Weighted Anderson clusters for a spin-½ Heisenberg strip with two sites and five squares per cell

Each cell n ∈ ℤ has spins aₙ and bₙ of length ½ (ħ = 1), and

H = Σₙ [aₙ·bₙ + aₙ·aₙ₊₁ + bₙ·bₙ₊₁ + bₙ·aₙ₊₂].

Bound the ground-state energy per cell, e, by sharing each coupling among its copies in a finite cluster, equally and then optimally.

Gaps and percentage ranges come from the printed, rounded bounds, and the ranges are rounded outwards (lower ends down, upper ends up).

If the translates of K add up to H, then e is at least K's lowest level. All bounds are verified and rounded outwards. On the consecutive sites b₁, a₂, b₂, a₃ (written b₁…a₃), equal shares give

K = a₂·b₂ + a₂·a₃ + b₁·b₂ + b₁·a₃.

For total spin 0, with b₁ + a₂ of length 0 or 1, the matrix is [[0, 0], [0, −2]]. The sectors of K begin at −2 for total spin 0 (2 multiplets), −1 for 1 (3) and 1 for 2 (1). So e ≥ −2.

On a₁…a₃, equal shares give

K = (1/2) (a₁·b₁ + a₂·b₂ + a₁·a₂ + a₂·a₃) + b₁·b₂ + b₁·a₃.

The sectors of K begin at −1.700 for total spin ½ (5 multiplets), −0.838 for 3/2 (4) and 1 for 5/2 (1). The lowest is a root of 16λ³ + 40λ² + 20λ − 3. So e ≥ −1.700.

The lowest multiplet has ⟨a₁·b₁⟩ = −0.28 and ⟨a₂·b₂⟩ = −0.40; ⟨a₁·a₂⟩ = −0.439 and ⟨a₂·a₃⟩ = −0.400. To first order, moving part of a positive coupling to a copy with a higher mean raises the level. Optimizing and rounding gives

K = 0.7 a₁·b₁ + 0.3 a₂·b₂ + 0.5 a₁·a₂ + 0.5 a₂·a₃ + b₁·b₂ + b₁·a₃.

The sectors of K begin at −1.6872 for total spin ½, −0.907 for 3/2 and 1 for 5/2. So e ≥ −1.688. This cluster's −1.687 in the table below uses the shares before rounding.

Matrix-product states of bond dimension χ give e ≤ −1.199 (χ = 2), −1.372 (χ = 4), −1.398 (χ = 8) and −1.401 (χ = 16 to 48). For 13 of the 21 clusters tried, picked by their results, the table has the lower bound with equal shares, that level's total spin, and the bound with optimized shares. A gap is the distance to −1.401 as a fraction of |e| ≈ 1.401.

cluster | spins | states | equal shares | total spin | gap | optimized | gap | time
b₁…a₃ | 4 | 16 | −2 | 0 | 43% | −2 | 43% | 0.01 s
a₁…a₃ | 5 | 32 | −1.700 | ½ | 21% | −1.687 | 20% | 0.02 s
b₁…a₄ | 6 | 64 | −1.5 | 1 | 7.1% | −1.5 | 7.1% | 0.02 s
a₁…a₄ | 7 | 128 | −1.551 | ½ | 11% | −1.5 | 7.1% | 0.06 s
b₁…a₅ | 8 | 256 | −1.549 | 0 | 11% | −1.5 | 7.1% | 0.1 s
a₁…a₅ | 9 | 512 | −1.514 | ½ | 8.1% | −1.472 | 5.1% | 0.3 s
b₁…a₆ | 10 | 1024 | −1.458 | 1 | 4.1% | −1.437 | 2.6% | 0.6 s
a₁…a₆ | 11 | 2048 | −1.488 | ½ | 6.2% | −1.437 | 2.6% | 1 s
a₁…b₆ | 12 | 4096 | −1.530 | 0 | 9.2% | −1.437 | 2.6% | 8 s
b₁…a₇ | 12 | 4096 | −1.475 | 0 | 5.3% | −1.437 | 2.6% | 8 s
a₁…a₇ | 13 | 8192 | −1.473 | ½ | 5.1% | −1.430 | 2.1% | 8 s
b₁…b₇ | 13 | 8192 | −1.473 | ½ | 5.1% | −1.430 | 2.1% | 6 s
b₁…a₈ | 14 | 16384 | −1.440 | 1 | 2.8% | −1.418 (unconverged) | 1.2% | 14 s

So −1.418 ≤ e ≤ −1.401. The lower bound comes from the row b₁…a₈, by a separate certificate that is not printed. Optimized, b₁…a₆ already beats the −1.440 of 14 spins with equal shares. On b₁…a₆ optimizing gains 0.021. With the rest kept equal, reweighting aₙ·bₙ alone recovers 18% of the unrounded gain; aₙ·aₙ₊₁ alone, 15%; bₙ·bₙ₊₁ alone, 15%; bₙ·aₙ₊₂ alone, 18% (separate gains need not add up).

On b₁…b₇, the rounded shares below, listed from left to right, prove e ≥ −1.430. At the optimum, some state of the lowest level gives all copies of a term one mean. The means are uncertified.

term | copies' means at equal shares | new shares | common mean at the optimum | trial state
aₙ·bₙ | −0.39, −0.30, −0.33, −0.31, −0.33, −0.44 | 0.08, 0.23, 0.3, 0.25, 0.12, 0.02 | −0.354 | −0.350
aₙ·aₙ₊₁ | −0.41, −0.32, −0.36, −0.34, −0.37 | 0.08, 0.23, 0.31, 0.26, 0.12 | −0.358 | −0.350
bₙ·bₙ₊₁ | −0.39, −0.32, −0.35, −0.34, −0.36, −0.50 | 0.08, 0.23, 0.31, 0.25, 0.11, 0.02 | −0.357 | −0.350
bₙ·aₙ₊₂ | −0.41, −0.35, −0.38, −0.37, −0.40 | 0.08, 0.24, 0.31, 0.26, 0.11 | −0.361 | −0.350

The classical energy is −1, so fluctuations deepen it by 40.1 to 41.8%. Linear spin-wave theory gives −1.3634, above [−1.418, −1.401].

With coupling J on bₙ·aₙ₊₂, the cluster a₁…a₃ has these rounded best shares. The upper bounds use χ ≤ 16.

J | equal-share bound | shares of aₙ·bₙ | aₙ·aₙ₊₁ | e ≥ | e ≤
0.25 | −1.434 | 0.45, 0.55 | 0.49, 0.51 | −1.434 | −1.197
0.5 | −1.502 | 0.55, 0.45 | 0.5, 0.5 | −1.501 | −1.252
1.5 | −1.963 | 0.8, 0.2 | 0.4, 0.6 | −1.920 | −1.603
2 | −2.265 | 1, 0 | 0.25, 0.75 | −2.179 | −1.855